O(3) quantum rotors on the rectangular lattice

Each site of the infinite rectangular lattice has a unit vector n with 3 components, whose squared angular momentum L² has levels l(l + 1). A site has 2 horizontal bonds and 2 vertical bonds.
H = ½ Σ L_i² − 3 Σ_horizontal n_i·n_j − (3/2) Σ_vertical n_i·n_j.
Bound the ground-state energy per site, e.

Bounds are rounded outwards (lower ones down, upper ones up). Gaps come from the printed bounds.

Write the coupling as −(9/2)n·γn, where the matrix γ has 1/3 on horizontal bonds and 1/6 on vertical bonds. Then −1 ≤ γ ≤ 1, and dropping L² gives e ≥ −9/2. Next give each bond the share |γ_ij| of its ends' kinetic energy. Its ground state is rotation invariant, and there it is |γ_ij| times the pendulum L² − 9 cos θ, with cos θ = n_i·n_j, which is tridiagonal on the zonal harmonics C_l, since cos θ C_l = ((l + 1)C_(l+1) + l C_(l−1))/(2l + 1). Its off-diagonal entries are negative, so putting any positive numbers in place of the C_l bounds it by the least ratio of a row's value to its C_l. Successive ratios C_l/C_(l−1) = 0.586, 0.36, 0.235, 0.163, 0.135, 1, 1, … give at least −5.28. The shares add up to ½ per site, so e ≥ −2.640.

Completing a square gives L_i² ≥ div F_i − F_i² for any tangent field F_i. For a matrix B = b(γ), let F_i be the part of (Bn)_i tangent to the sphere, and s = n_i·(Bn)_i. Then L_i² ≥ 2(B_ii − s) + s² − (Bn)_i², and s² − 2s ≥ −1. What is left of H is a quadratic form in unit vectors, which its extreme eigenvalue bounds, so
e ≥ tr b − 1/2 − ½ max(b² + 9γ),
with the trace taken per site and the maximum over −1 ≤ γ ≤ 1. Closed walks, with steps u = 1/3 and v = 1/6, give tr γ² = 2u² + 2v² = 5/18, tr γ⁴ = 6u⁴ + 24u²v² + 6v⁴ = 11/72 and tr γ⁶ = 20u⁶ + 180u⁴v² + 180u²v⁴ + 20v⁶ ≈ 0.105, while tr γ = tr γ³ = tr γ⁵ = 0.
b = 2.43 − 1.85γ has tr b = 2.43 and b² + 9γ = 5.9049 + 0.009γ + 3.4225γ² ≤ 9.337, so e ≥ −2.739.
b = 2.97 − 1.8γ − 0.89γ² has tr b ≈ 2.72278 and b² + 9γ = 8.8209 − 1.692γ − 2.0466γ² + 3.204γ³ + 0.7921γ⁴ ≤ 9.079, so e ≥ −2.317.
b = 3 − 1.5γ − 0.8γ² − 0.54γ³ has tr b ≈ 2.77778 and b² + 9γ = 9 − 2.55γ² − 0.84γ³ + 2.26γ⁴ + 0.864γ⁵ + 0.2916γ⁶ ≤ 9.026, so e ≥ −2.236.
The spherical model's b = √(9 − 9γ) has tr b ≥ 2.8612 by Gauss quadrature, so e ≥ −2.139, which is the spin-wave energy less 1/2.

From above, independent rotors with |ψ|² = exp(κ cos θ) have ⟨cos θ⟩ = m(κ) = coth κ − 1/κ and energy ¼κm − (9/2)m². At κ = 5.4, m = 0.81486 and e ≤ −1.887. If |ψ|² is the distribution of the directions of correlated Gaussian vectors, the bound is only −1.430.

The table collects the lower bounds, by the degree of b. Gaps to −1.887 are relative to the best trial state's |e|, 1.887.
method | e ≥ | gap | seconds
single bonds | −2.640 | 40% | –
degree 1 | −2.739 | 45% | 0.004
degree 2 | −2.317 | 23% | 0.005
degree 3 | −2.236 | 18% | 0.005
degree 5 | −2.169 | 15% | 0.01
degree 8 | −2.149 | 14% | 0.03
square root | −2.139 | 13% | 0.06
So −2.139 ≤ e ≤ −1.887. Second-order perturbation theory gives −(9 + 9/4)/6 ≈ −1.875, above a trial state. Spin waves give −9/2 + 2.861 ≈ −1.64, above a trial state.
The structure factor S(k) averages to n² = 1 over the zone. For k ≠ 0, reflection positivity caps each component's susceptibility at 1/ε, with ε = 9(1 − γ(k)), and its double commutator with H is 2/3. So S(k) ≤ ½√(6/ε), whose average is at most ½√6 × 0.437. The rest, at least 0.46, must sit at k = 0, which proves long-range order.

With N components, the coupling scaled as N(N − 1), and the better lower bound's gap relative to the size of the upper bound:
N | factor | e ≥ (bonds) | e ≥ (square root) | e ≤ | state | gap
2 | 1/3 | −0.922 | −0.800 | −0.693 | product | 15%
5 | 10/3 | −8.51 | −6.56 | −5.84 | product | 12%
9 | 12 | −29.97 | −22.36 | −20.03 | product | 12%
16 | 40 | −98.76 | −72.41 | −67.57 | Gaussian | 7.2%
32 | 496/3 | −405.50 | −293.87 | −283.97 | Gaussian | 3.5%